Enclosing the natural occupation numbers of SnF₂

SnF₂ lies in the yz plane, with z pointing from Sn along the bisector of its two equal bonds. It has Sn–F = 1.96 Å and ∠FSnF = 96°. Ĥ is the Coulomb Hamiltonian of 10 electrons (30 more are frozen) in 9 orbitals: 8a₁² 3b₁² 2a₂² 6b₂² 9a₁² of Hartree–Fock (RHF) in def2-TZVP (whose core potential replaces a further 28 electrons, not counted in the labels), and the span of their 4 most occupied MP2 natural virtuals. Its rounded integrals define a finite-basis problem, not the continuum one. Energies are in mEh, with totals counted from E(RHF) = −412.405 Eh. The Fock levels are 8a₁ −603, 3b₁ −597, 2a₂ −584, 6b₂ −577, 9a₁ −420, 4b₁ 514, 7b₂ 680, 10a₁ 815 and 3a₂ 1245. Percentages are uncertified weights of vectors in excitations i → a of the RHF determinant (only the largest are listed).

ψ is the lowest of 1368 ¹A₁ states (in C₂v), and n₁ ≥ … ≥ n₉ are the eigenvalues of its spin-summed one-electron density matrix. Given sharp floors L under its energy and β under the next level, bound them from the energies E and occupations of trial states φ: the normalized Møller–Plesset wavefunctions through a given order. Bounds are rounded outwards. Widths are taken from the printed bounds; other table entries, intermediate steps and diagnostics use unrounded values.

As an exception, sums of occupations come from their rounded bounds. The margin (±) from Weyl's inequality is rounded up.

The second ¹A₁ level (74% 3b₁ → 4b₁), rounded down, is β = 714. A verified Cholesky factorization of Ĥ − β plus a rank-one term proves that only ψ lies below it (this step needs the whole matrix, and is not timed below). A converged Temple bound gives L ≈ −76.315. By Eckart, the angle between φ and ψ has sin²θ ≤ (E − L)/(β − L). Half of any orbital's occupation is a probability, sin²α, and no measurement separates two states by more than their angle, so α moves by at most θ. By min–max this holds for each n_k.

Order 1 lies 4.2628 above L, so θ ≤ arcsin √(4.2628/790.315) ≈ 0.07351. Its n₆ = 0.0148 has α = 0.0862, so ψ's lies between 2 sin²(0.0862 − θ) and 2 sin²(0.0862 + θ), in [0.0003, 0.0506]. Its n₅ = 1.9869 has α = 1.4899, so ψ's lies between 2 sin²(1.4899 − θ) and 2 sin²(1.4899 + θ), in [1.952, 2]. Weyl's inequality with the trace distance gives only n₆ = 0.0148 ± 0.147, which does not even prove it positive. The last column divides by the uncertified true n₆ = 0.0207.
φ | dimension | ms to find φ | E − L | θ ≤ | true θ (uncertified) | n₅ of φ | of ψ | n₆ of φ | of ψ | width/n₆
RHF | 1 | <0.1 | 76.3 | 0.316 | 0.18 | 2 | [1.806, 2] | 0 | [0, 0.194] | 9.4
order 1 | 66 | 0.7 | 4.26 | 0.0736 | 0.043 | 1.9869 | [1.952, 2] | 0.0148 | [0.0003, 0.0506] | 2.4
order 2 | 717 | 1 | 0.250 | 0.0178 | 0.010 | 1.9840 | [1.976, 1.990] | 0.0185 | [0.012, 0.026] | 0.68
order 3 | 1322 | 2 | 0.0209 | 0.00515 | 0.0029 | 1.9825 | [1.9805, 1.9845] | 0.0204 | [0.0183, 0.0225] | 0.20
order 4 | 1368 | 3 | 0.00214 | 0.00165 | 0.00086 | 1.9824 | [1.9817, 1.9830] | 0.0206 | [0.0199, 0.0213] | 0.068
order 6 | 1368 | 4 | 5.30×10⁻⁵ | 0.000260 | 0.00011 | 1.9823 | [1.98217, 1.98238] | 0.0207 | [0.02056, 0.02078] | 0.011

With order 6's θ ≤ 0.000260:
occupation | φ's natural orbital | in φ | α | in ψ
n₁ | 98% 9a₁ | 1.99719 | 1.53327 | [1.997146, 1.997224]
n₂ | 98% 8a₁ | 1.98750 | 1.49167 | [1.98742, 1.98759]
n₃ | 100% 6b₂ | 1.98554 | 1.48565 | [1.98544, 1.98563]
n₄ | 100% 3b₁ | 1.98415 | 1.48165 | [1.98405, 1.98425]
n₅ | 100% 2a₂ | 1.98227 | 1.47651 | [1.98217, 1.98238]
n₆ | 100% 4b₁ | 0.02067 | 0.10184 | [0.02056, 0.02078]
n₇ | 100% 10a₁ | 0.01730 | 0.09315 | [0.01720, 0.01741]
n₈ | 100% 3a₂ | 0.01374 | 0.08298 | [0.01365, 0.01383]
n₉ | 100% 7b₂ | 0.01164 | 0.07636 | [0.01155, 0.01172]

The weak occupations, from n₆ on, add up to [0.06296, 0.06374], while 10 less the others gives [0.06292, 0.06378]. Between 0.02 and 1.98, a common rule for choosing active orbitals, lies n₆, and provably no others. Lowering L by 0.1 would widen n₆ to [0.0163, 0.0255], by 1 to [0.008, 0.038] and by 10 to [0, 0.091].